Exact dimer ground states of a spin-½ chain with two dimers per cell

Each cell n ∈ ℤ has spins aₙ, bₙ, cₙ and dₙ of length ½ (ħ = 1), in that order. With Tₙ = aₙ + bₙ and Uₙ = cₙ + dₙ,

H = D + λV, D = Σₙ [0.5 Tₙ² + 0.5 Uₙ²], V = Σₙ [bₙ·Tₙ₊₁ + dₙ·Tₙ₊₁ + cₙ·Tₙ + aₙ₊₁·Uₙ].

Singlets on these dimers have energy 0. Bracket the range −λ₋ ≤ λ ≤ λ₊ in which no state is lower.

Bounds are rounded outwards (lower ones down, upper ones up). Percentages come from the printed bounds.

If C is a spin, or a sum of spins, outside a dimer of total spin T, and has length at most ℓ, then −r T²/2 ≤ C·T ≤ ℓ T²/2, with r = 1 for ℓ = ½ and ℓ + 1 otherwise, the triplet being the worst case. H ≥ 0 as long as each dimer's term in D pays for its terms in λV.

For λ > 0, the terms of V, grouped by dimer, obey (bₙ₋₁ + dₙ₋₁ + cₙ)·Tₙ ≥ −(5/2) Tₙ²/2 and aₙ₊₁·Uₙ ≥ −Uₙ²/2, so λ₊ ≥ 2/5. H is also the sum of the translates of

0.35 T₂² + 0.15 T₃² + 0.1 U₁² + 0.4 U₂² + λ[0.5 b₁·T₂ + 0.5 b₂·T₃ + 0.5 d₁·T₂ + 0.5 d₂·T₃ + c₂·T₂ + 0.3 a₂·U₁ + 0.7 a₃·U₂],

which on b₁…b₃ first turns negative at |λ| = 0.5208 for total spin ½, 0.5427 for 3/2, 0.9599 for 5/2 and 8.2593 for 7/2 (and no sooner for any other), so λ₊ ≥ 0.52.

Any state with ⟨λV⟩ < 0 wins once |λ| > ⟨D⟩/|⟨V⟩|. Trial states that gained little or nothing are left out. As a product state that repeats every cell, couple b₁ with c₁ to a singlet, so that ⟨b₁·c₁⟩ = −3/4; likewise d₁ with a₂. Per cell this has ⟨D⟩ = 3/2 and ⟨V⟩ = −9/4, so λ₊ ≤ 2/3. The best state of a finite run, with singlets elsewhere, gives λ₊ ≤ 0.6364 on c₁…d₃ (total spin 0) and 0.6098 on a₁…d₃ (0). Matrix-product states of bond dimension χ give λ₊ ≤ 1.3487/2.4084 ≤ 0.56 (χ = 4), 1.1962/2.2329 ≤ 0.5358 (χ = 8) and 1.1508/2.1527 ≤ 0.5346 (χ = 16). The shares printed above for b₁…b₃ are rounded, so its optimized bound below is higher. Sharing each term among its copies in a cluster, equally or optimally, gives these lower bounds on λ₊:

best cluster tried of each length | equal shares | optimized | short of 0.5346 by | time
a₁…b₂ | 0.461 | 0.464 | 13% | 0.04 s
b₁…d₂ | 0.462 | 0.493 | 7.8% | 0.03 s
a₁…d₂ | 0.392 | 0.495 | 7.4% | 0.05 s
b₁…b₃ | 0.456 | 0.522 | 2.4% | 0.09 s
a₁…b₃ | 0.481 | 0.524 | 2.0% | 0.2 s
d₁…b₄ | 0.497 | 0.524 | 2.0% | 0.9 s
a₁…d₃ | 0.441 | 0.5256 | 1.7% | 5 s

So 0.5256 ≤ λ₊ ≤ 0.5346. The lower bound comes from the row a₁…d₃, and the upper from the state with χ = 16, by separate certificates that are not printed.

For λ < 0, the terms of −V, grouped by dimer, obey −(bₙ₋₁ + dₙ₋₁ + cₙ)·Tₙ ≥ −(3/2) Tₙ²/2 and −aₙ₊₁·Uₙ ≥ −(1/2) Uₙ²/2, so λ₋ ≥ 2/3. H is also the sum of the translates of

(1/6) T₁² + (1/3) T₂² + 0.5 U₁² + λ[b₁·T₂ + d₁·T₂ + c₁·T₁ + a₂·U₁],

which on a₁…b₂ first turns negative at |λ| = 5.9167 for total spin 0, 0.9291 for 1, 0.9722 for 2 and 1.0000 for 3, so λ₋ ≥ 0.929.

As a product state that repeats every cell, point a₁, b₁, c₁, d₁ up. Per cell this has ⟨D⟩ = 2 and ⟨V⟩ = 2, so λ₋ ≤ 1. Clusters give these lower bounds on λ₋:

best cluster tried of each length | equal shares | optimized | short of 1 by | time
a₁…b₂ | 0.824 | 0.929 | 7.1% | 0.03 s
a₁…c₂ | 0.658 | 0.929 | 7.1% | 0.04 s
c₁…b₃ | 0.912 | 0.931 | 6.9% | 0.05 s
b₁…b₃ | 0.729 | 0.932 | 6.8% | 0.1 s
a₁…b₃ | 0.812 | 0.943 | 5.7% | 0.2 s
d₁…b₄ | 0.842 | 0.9439 | 5.6% | 1 s
c₁…b₄ | 0.820 | 0.944 | 5.6% | 5 s

So 0.944 ≤ λ₋ ≤ 1. The lower bound comes from the row c₁…b₄, by a separate certificate that is not printed.